Bazley's bounds for two electrons on a ring

Two spin-polarized electrons on a ring have H = ½(p₁² + p₂²) + V, with V = 8/r along the chord r, for unit radius. For a radius of 8 bohr the energy is E/64 hartree. E is the third level with total angular momentum 0.

Bounds are rounded outwards (lower ones down, upper ones up). Gaps and other percentages come from the printed numbers.

Write the state as f(r) times the free state with momenta −1 and 1. On f, H = 1 + K + V, and means ⟨…⟩ have the weight r²(4 − r²)^(1/2) on [0, 2]. Here Krᵏ = ¼k(k + 4) rᵏ − k(k + 1) rᵏ⁻², so Kr² = −6 + 3r² and Kr⁴ = −20r² + 8r⁴. ⟨Krᵏ⟩ = 0 and ⟨r⟩ = μ = (64/15)/π ≈ 1.358122 give ⟨r²⟩ = 2, ⟨r³⟩ = (16/7)μ, ⟨r⁴⟩ = 5, ⟨r⁵⟩ = (128/21)μ, ⟨r⁶⟩ = 14, ⟨r⁷⟩ = (4096/231)μ, ⟨r⁸⟩ = 42 and ⟨r⁹⟩ = (163840/3003)μ.

K has eigenfunctions f₀ = 1, f₁ = 1 − (1/2)r² and f₂ = 1 − (4/3)r² + (1/3)r⁴, at 0, 3 and 8, and ⟨f₁²⟩ = ⟨1 − r² + (1/4)r⁴⟩ = 1 − 2 + 5/4 = 1/4 and ⟨f₂²⟩ = ⟨1 − (8/3)r² + (22/9)r⁴ − (8/9)r⁶ + (1/9)r⁸⟩ = 1 − 16/3 + 110/9 − 112/9 + 14/3 = 1/9. If P projects on the first n, Schwarz's inequality gives Bazley's V ≥ P(PV⁻¹P)⁻¹P. K plus this smaller operator is an n × n matrix with all other levels untouched, so its levels are lower bounds. V⁻¹ = r/8 needs
⟨f₀|r|f₀⟩ = ⟨r⟩ = μ
⟨f₀|r|f₁⟩ = ⟨r − (1/2)r³⟩ = μ − (8/7)μ = −(1/7)μ
⟨f₁|r|f₁⟩ = ⟨r − r³ + (1/4)r⁵⟩ = μ − (16/7)μ + (32/21)μ = (5/21)μ
⟨f₀|r|f₂⟩ = ⟨r − (4/3)r³ + (1/3)r⁵⟩ = μ − (64/21)μ + (128/63)μ = −(1/63)μ
⟨f₁|r|f₂⟩ = ⟨r − (11/6)r³ + r⁵ − (1/6)r⁷⟩ = μ − (88/21)μ + (128/21)μ − (2048/693)μ = −(5/99)μ
⟨f₂|r|f₂⟩ = ⟨r − (8/3)r³ + (22/9)r⁵ − (8/9)r⁷ + (1/9)r⁹⟩ = μ − (128/21)μ + (2816/189)μ − (32768/2079)μ + (163840/27027)μ = (15/143)μ.
Normalized, V⁻¹ ≈ [[0.1698, −0.04850, −0.008084], [−0.04850, 0.1617, −0.05144], [−0.008084, −0.05144, 0.1603]], which is inverted before rounding.
For n = 3, inverting and adding K gives [[6.6063, 2.3254, 1.0797], [2.3254, 10.7071, 2.5912], [1.0797, 2.5912, 15.1257]], with third eigenvalue 16.714. Merging all its eigenvalues, 5.556, 10.169 and 16.714, with the untouched 15, 24, … leaves E − 1 ≥ 15.000.

Rayleigh–Ritz in the same functions gives upper bounds. Here are the bounds on E − 1, with gaps relative to V's shift of this level, about 8.39.
n | lower | upper | gap
3 | 15.000 | 20.156 | 61%
4 | 16.355 | 16.434 | 0.94%
8 | 16.380 | 16.396 | 0.19%
16 | 16.3884 | 16.3915 | 0.037%
32 | 16.39035 | 16.39100 | 0.0077%
The last step divides the gap by 0.037/0.0077 ≈ 4.8 ≈ 2^2.3, and 90% of the rest is the lower bound's, measured from the middle of the final enclosure. Even functions miss the cusp f′(0)/f(0) = 4. Inner projections and Rayleigh–Ritz on 8 powers of r, odd ones included (30 ms), give 16.3909353062 ≤ E − 1 ≤ 16.3909353086. Altogether 17.3909353062 ≤ E ≤ 17.3909353086.